Density-matrix conditions for a seven-site cluster with nine bonds in the Hubbard model

The seven sites have one orbital each, and the nine bonds are 1–2–…–7, 1–7, 2–7 and 3–6. The Hamiltonian is H = −t Σ hᵢⱼ + U Σ nᵢ↑nᵢ↓, where hᵢⱼ = Σσ (c†ᵢσ cⱼσ + h.c.) hops along a bond. Here t = 1 and U = 8, so energies are in units of t.

We bound E₀, the lowest energy of this finite lattice model with four electrons and any spin, by minimizing ⟨H⟩ under conditions that every two-electron density matrix obeys. The dual solutions are verified in interval arithmetic.

Bounds are rounded outwards (lower ones down, upper ones up). Gaps, gains and their percentages come from the printed numbers.

The one-electron levels are −2.675, −1.539, −0.414, 0, 1, 1.214 and 2.414, so four free electrons close a shell below a gap of 1.125. The best determinant found, which breaks spin symmetry with |n↑ − n↓| up to 0.67, gives E₀ ≤ −4.896 and a Lanczos vector of spin 0 over 441 determinants gives E₀ ≤ −6.362, a correlation energy of 1.466.

Averaged over spin rotations and the symmetry (2↔7, 3↔6, 4↔5), the one- and two-electron density matrices have 353 distinct entries, which fix ⟨H⟩ and are tied by ⟨Σnᵢ⟩ = 4 and ⟨c†c(Σnᵢ − 4)⟩ = 0. Condition D asks for ⟨A†A⟩ ≥ 0 for every combination A of products cc, which gives blocks of 28 singlet and 21 triplet pairs. Alone, it lets all 6 electron pairs take the ground state of two electrons with the one-body terms divided by 3. That energy is at least −1.5546 for a singlet and −1.4048 for a triplet, so E₀ ≥ 6×(−1.5546) = −9.3276. This puts 3.42 electrons in one orbital.

Q does the same for c†c†, and G for c†c less a constant, with 49 charge and 49 spin operators. T1 and T2 ask for ⟨A†A + AA†⟩ ≥ 0 with A made of ccc or of c†cc, in which three-electron terms cancel; T2 has 343 spin-½ and 147 spin-3/2 operators. Symmetry splits the blocks further.

conditions | largest block | seconds | E₀ ≥ | gap/correlation energy
DQ | 16 | 0.1 | −7.310 | 65%
DG | 25 | 0.2 | −6.556 | 13%
DQG | 25 | 0.2 | −6.526 | 11%
DQG + T1 | 56 | 0.7 | −6.477 | 7.8%
DQG + T2 terms within a bond | 31 | 0.3 | −6.523 | 11%
DQG + T2 terms on any two sites | 67 | 0.6 | −6.490 | 8.7%
DQG + T1 + T2 | 172 | 5.2 | −6.381 | 1.3%

The optima found violate the missing conditions by these lowest eigenvalues, for A with a unit vector of coefficients over distinct products of spin orbitals.

optimum | Q (singlet, triplet) | G (charge, spin) | T1 (spin ½, 3/2) | T2 (spin ½, 3/2)
D | −0.89, −0.89 | −0.89, −3.4 | −0.95, −0.95 | −3.4, −3.4
DQ | imposed | −0.11, −0.20 | −0.059, −0.048 | −0.22, −0.26
DG | −0.056, ≥ 0 | imposed | −0.066, −0.0024 | −0.11, −0.028
DQG | imposed | imposed | −0.024, ≥ 0 | −0.055, −0.021
DQG + T1 | imposed | imposed | imposed | −0.029, −0.021

A most violated T2 operator at the DQG optimum has 3%, 51% and 46% of its weight on one, two and three sites. Of the 0.145 that T1 and T2 gain together, T1 alone brings 34% and T2 within bonds 2%. Taking one block out of DQG lowers its unrounded bound by 2.838 for D's singlets, 0.269 for G's spin block, 0.040 for G's charge block, 0.030 for Q's singlets and 0.015 for D's triplets, and by under 0.001 for Q's triplets. Some of the uncertified optimal moments compare with the symmetry-averaged trial state's as follows.

moment | DQ | DQG | all five | trial state
⟨n₁⟩ | 0.616 | 0.594 | 0.612 | 0.619
⟨n₂⟩ | 0.616 | 0.605 | 0.623 | 0.626
⟨n₃⟩ | 0.520 | 0.534 | 0.512 | 0.507
⟨n₄⟩ | 0.556 | 0.564 | 0.559 | 0.557
⟨n₁↑n₁↓⟩ | 0.006 | 0.012 | 0.016 | 0.017
⟨n₂↑n₂↓⟩ | 0.007 | 0.016 | 0.020 | 0.021
⟨n₃↑n₃↓⟩ | 0.002 | 0.008 | 0.011 | 0.011
⟨n₄↑n₄↓⟩ | 0.004 | 0.008 | 0.010 | 0.011
⟨h₁₂⟩ | 1.034 | 0.951 | 0.987 | 0.998
⟨h₂₃⟩ | 0.439 | 0.489 | 0.425 | 0.403
⟨h₂₇⟩ | 1.067 | 0.953 | 1.008 | 1.021
⟨h₃₄⟩ | 0.817 | 0.785 | 0.800 | 0.804
⟨h₃₆⟩ | 0.927 | 0.829 | 0.844 | 0.852
⟨S₁·S₂⟩ | −0.252 | −0.157 | −0.181 | −0.186
⟨S₂·S₃⟩ | −0.027 | −0.035 | −0.015 | −0.011
⟨S₂·S₇⟩ | −0.277 | −0.191 | −0.210 | −0.214
⟨S₃·S₄⟩ | −0.116 | −0.079 | −0.071 | −0.072
natural occupation 1 | 1.905 | 1.815 | 1.793 | 1.784
natural occupation 2 | 1.738 | 1.609 | 1.692 | 1.720
natural occupation 3 | 0.095 | 0.231 | 0.184 | 0.168
natural occupation 4 | 0.091 | 0.137 | 0.122 | 0.120

As U varies, the first three rungs give these lower bounds.

U | best determinant | trial spin | E₀ ≤ | DQ | DG | DQG | last gap/correlation energy
−4 | −11.039 | 0 | −12.161 | −25.756 | −12.233 | −12.232 | 6.3%
1 | −7.8512 | 0 | −7.9182 | −8.011 | −7.9225 | −7.9210 | 4.2%
2 | −7.274 | 0 | −7.521 | −7.774 | −7.540 | −7.534 | 5.3%
4 | −6.161 | 0 | −6.964 | −7.520 | −7.035 | −7.018 | 6.7%
8 | −4.896 | 0 | −6.362 | −7.310 | −6.556 | −6.526 | 11%
16 | −4.628 | 0 | −5.878 | −7.173 | −6.231 | −6.203 | 26%